An organic radical with 18 nuclei, in a field

An electron spin 1/2 has H = 40 Sᶻ + Σ A S·I (model values, MHz) with 1 × ¹³C (I = 1/2, A = 20), 6 × ¹⁹F (I = 1/2, A = 5), 9 × ¹⁹F (I = 1/2, A = 3) and 2 × ²H (I = 1, A = 2). Bound the lowest energy E at M = Sᶻ + Σ Iᶻ = −15/2, −1/2 and 7/2.

Bounds are rounded outwards (lower ones down, upper ones up), and the pieces' minima and the coefficients in Hψ/ψ are rounded down. Gains and percentages come from the printed bounds.

A star of bonds has no sign problem, so by Perron–Frobenius each group's total spin K is maximal in the lowest state, K = (1/2, 3, 9/2, 2). Give each a piece A S·K + βSᶻ − μm, with m = Sᶻ + Kᶻ. These sum to H − μM if Σβ = 40 + 3μ, and then E ≥ μM + the sum of their minima. Their lower Breit–Rabi levels are −A/4 − μm − ½√(A²(K+½)² + 2Aβm + β²), or AK/2 ± β/2 − μm in the stretched states m = ±(K+½). With μ = 0, β = (30, 6, 1, 3) gives E ≥ −23.028 − 12.344 − 8.656 − 4.106 = −48.134 at every M.

Barta's bound is E ≥ min Hψ/ψ for any ψ > 0, with the off-diagonal elements made negative. View a group as 2K qubits with n up, and take ψ = Π zⁿ. To the diagonal energy, flip-flops add −Σ|A|z(2K − n)/2 with the electron up, and −Σ|A|n/(2z) with it down.

M = −15/2. The basis state Sᶻ = −1/2, Kᶻ = (1/2, −1, −9/2, −2) gives E ≤ −(40 + 20×1/2 − 5×1 − 3×9/2 − 2×2)/2 = −13.75. With μ = −2.3 the minima are:
  A = 20, β = 3, at m = 0: −5 − ½√(20² + 3²) ≥ −15.112
  A = 5, β = 13.1, at m = −5/2: −1.25 − 5.75 − ½√(17.5² − 327.5 + 13.1²) ≥ −13.132
  A = 3, β = 13, at m = −4: −0.75 − 9.2 − ½√(15² − 312 + 13²) ≥ −14.478
  A = 2, β = 4, at m = −3/2: −0.5 − 3.45 − ½√(5² − 24 + 4²) ≥ −6.012
So E ≥ −15.112 − 13.132 − 14.478 − 6.012 + 17.25 = −31.484. With z = (1.4, 0.69, 0.32, 0.19), Hψ/ψ is at least:
  electron up, Σn = 2: −30.68 + 24n₁ + 4.225n₂ + 1.98n₃ + 1.19n₄, least at (0, 0, 0, 2): −28.3
  electron down, Σn = 3: 1.25 − 17.143n₁ − 6.124n₂ − 6.188n₃ − 6.264n₄, least at (1, 0, 0, 2): −28.421
So E ≥ −28.421 by Barta. Diagonalizing 25 states certifies [−22.4769, −22.4768], with ⟨Kᶻ⟩ ≈ (0.16, −1.67, −3.88, −1.89).

M = −1/2. The basis state Sᶻ = −1/2, Kᶻ = (1/2, 3, −3/2, −2) gives E ≤ −(40 + 20×1/2 + 5×3 − 3×3/2 − 2×2)/2 = −28.25. With μ = −1 the minima are:
  A = 20, β = 12, at m = 0: −5 − ½√(20² + 12²) ≥ −16.662
  A = 5, β = 8, at m = 1/2: −1.25 + 0.5 − ½√(17.5² + 40 + 8²) ≥ −10.878
  A = 3, β = 12, at m = −1: −0.75 − 1 − ½√(15² − 72 + 12²) ≥ −10.367
  A = 2, β = 5, at m = −3/2: −0.5 − 1.5 − ½√(5² − 30 + 5²) ≥ −4.237
So E ≥ −16.662 − 10.878 − 10.367 − 4.237 + 0.5 = −41.644. With z = (1.8, 1.8, 1.6, 1), Hψ/ψ is at least:
  electron up, Σn = 9: −71.85 + 28n₁ + 7n₂ + 3.9n₃ + 2n₄, least at (0, 0, 5, 4): −44.35
  electron down, Σn = 10: 1.25 − 15.556n₁ − 3.889n₂ − 2.438n₃ − 2n₄, least at (1, 6, 3, 0): −44.954
So E ≥ −44.954 by Barta. Diagonalizing 134 states certifies [−33.705, −33.704], with ⟨Kᶻ⟩ ≈ (0.36, 1.41, −0.54, −1.35).

M = 7/2. The basis state Sᶻ = −1/2, Kᶻ = (1/2, 3, 5/2, −2) gives E ≤ −(40 + 20×1/2 + 5×3 + 3×5/2 − 2×2)/2 = −34.25. With μ = −0.7 the minima are:
  A = 20, β = 18, at m = 0: −5 − ½√(20² + 18²) ≥ −18.454
  A = 5, β = 6, at m = 3/2: −1.25 + 1.05 − ½√(17.5² + 90 + 6²) ≥ −10.596
  A = 3, β = 9, at m = 1: −0.75 + 0.7 − ½√(15² + 54 + 9²) ≥ −9.537
  A = 2, β = 4.9, at m = 1/2: −0.5 + 0.35 − ½√(5² + 9.8 + 4.9²) ≥ −3.985
So E ≥ −18.454 − 10.596 − 9.537 − 3.985 − 2.45 = −45.022. With z = (2.3, 2.6, 5.1, 1.3), Hψ/ψ is at least:
  electron up, Σn = 13: −137.3 + 33n₁ + 9n₂ + 9.15n₃ + 2.3n₄, least at (0, 6, 3, 4): −46.65
  electron down, Σn = 14: 1.25 − 14.348n₁ − 3.462n₂ − 1.795n₃ − 1.77n₄, least at (1, 6, 7, 0): −46.435
So E ≥ −46.65 by Barta. Diagonalizing 99 states certifies [−38.107, −38.106], with ⟨Kᶻ⟩ ≈ (0.42, 2.29, 1.98, −0.77).

Each bound's distance from the upper end of E's enclosure, relative to that end's gain below the basis state. The last two bounds optimize a log ψ that is quadratic in the n's:
M | gain | pieces | Barta | quadratic, lower | quadratic, upper
−15/2 | 8.7268 | 103% | 68% | −22.63 (1.8%) | −22.4748 (0.023%)
−1/2 | 5.454 | 146% | 206% | −34.19 (8.9%) | −33.690 (0.26%)
7/2 | 3.856 | 179% | 222% | −38.72 (16%) | −38.089 (0.44%)